Two spin-½ fermions in a tilted box, in one dimension

Two spin-½ fermions (ħ = m = 1) move in the continuum between hard walls at x = ±6, in the potential v(x) = 0.2x. They have the Rydberg-dressed repulsion w(r) = 2/[1 + (r/2)⁶]. E is the lowest singlet, and E′ the lowest triplet.

Bounds, including those on one-particle levels, are rounded outwards (lower ones down, upper ones up). Tabulated gaps come from the printed numbers.

The lowest one-particle levels are:
orbital | free wavenumber | energy to first order in v | certified at least
1 | (1/12)π | 0.034 + 0 | −0.566
2 | (1/6)π | 0.137 + 0 | −0.091
3 | (1/4)π | 0.308 + 0 | 0.298
4 | (1/3)π | 0.548 + 0 | 0.643
5 | (5/12)π | 0.857 + 0 | 0.970
Dropping w gives E ≥ −2 × 0.566 = −1.132.

A preliminary trial state gives E ≤ −0.32. Bazley's inequality w ≥ P[P(w + c)⁻¹P]⁻¹P − c holds for any projection P and shift c > 0. If P keeps the orbital products with energy under the cutoff −0.32 + c, all others stay at or above −0.32, and a finite matrix gives the bound. For the orbitals (1,1) alone, ⟨w⟩ ≈ 1.697 would become 1/0.6084 − 0.3 ≈ 1.344 at c = 0.3. The cutoff −0.02 keeps (1,1), (1,2), (1,3) and (2,2), where 1/(w + 0.3) ≈ [[0.608, 0.217, −0.160, −0.251], [0.217, 1.050, −0.748, −0.413], [−0.160, −0.748, 2.032, 0.396], [−0.251, −0.413, 0.396, 1.189]]. From unrounded entries and orbital energies, H becomes [[0.433, −0.277, −0.015, 0.302], [−0.277, 0.492, 0.454, 0.293], [−0.015, 0.454, 0.105, −0.069], [0.302, 0.293, −0.069, 0.549]], which gives −0.342. The best trial state's main configurations in the first eight orbitals have these uncertified weights.
orbitals | energy | in that matrix's lowest state | in the best trial state
(1,3) | −0.566 + 0.298 = −0.268 | 0.4125 | 0.4233
(1,2) | −0.566 − 0.091 = −0.657 | 0.3454 | 0.3450
(1,1) | −2 × 0.566 = −1.132 | 0.1142 | 0.1119
(2,2) | −2 × 0.091 = −0.182 | 0.1279 | 0.1099
(1,4) | −0.566 + 0.643 = 0.077 | left out | 0.0019
(3,3) | 2 × 0.298 = 0.596 | left out | 0.0014
(1,5) | −0.566 + 0.970 = 0.404 | left out | 0.0010
all others | – | under 0.0005 | 0.0056

Rayleigh–Ritz gives upper bounds, and gaps are relative to w's effect, 0.810.
c | cutoff | states | lower | upper | gap | time
0.3 | −0.02 | 4 | −0.342 | −0.301 | 5.1% | 50 ms
1.5 | 1.18 | 12 | −0.326 | −0.313 | 1.6% | 60 ms
3 | 2.68 | 29 | −0.3225 | −0.3211 | 0.17% | 60 ms
10 | 9.68 | 108 | −0.322177 | −0.322134 | 0.0053% | 80 ms
30 | 29.68 | 335 | −0.3221703 | −0.3221686 | 0.00021% | 0.21 s
At the fixed cutoff 9.68, c = 0.5 gives −0.3224732, c = 5 gives −0.3222111, c = 10 gives −0.3221767 and c = 11 gives only the omitted states' 9.68 − 11 = −1.32. Altogether −0.3221703 ≤ E ≤ −0.3221686. Even without w, the enclosures of the orbital energies would leave a gap of 9.5×10⁻⁷.

The same method encloses the other state.
state | bound without w | main orbitals and weight | lower | upper | minus E
lowest triplet | −0.657 | (1,2), 60% | −0.317847 | −0.317831 | [0.0043216, 0.0043393]

Other repulsions give:
w | E | E′ − E
0.2/[1 + (r/2)⁶] | [−0.96463, −0.96462] | [0.37670, 0.37672]
0.5/[1 + (r/2)⁶] | [−0.73618, −0.73617] | [0.22899, 0.22901]
1/[1 + (r/2)⁶] | [−0.47510, −0.47509] | [0.05924, 0.05926]
3/[1 + (r/2)⁶] | [−0.26490, −0.26489] | [0.00065, 0.00067]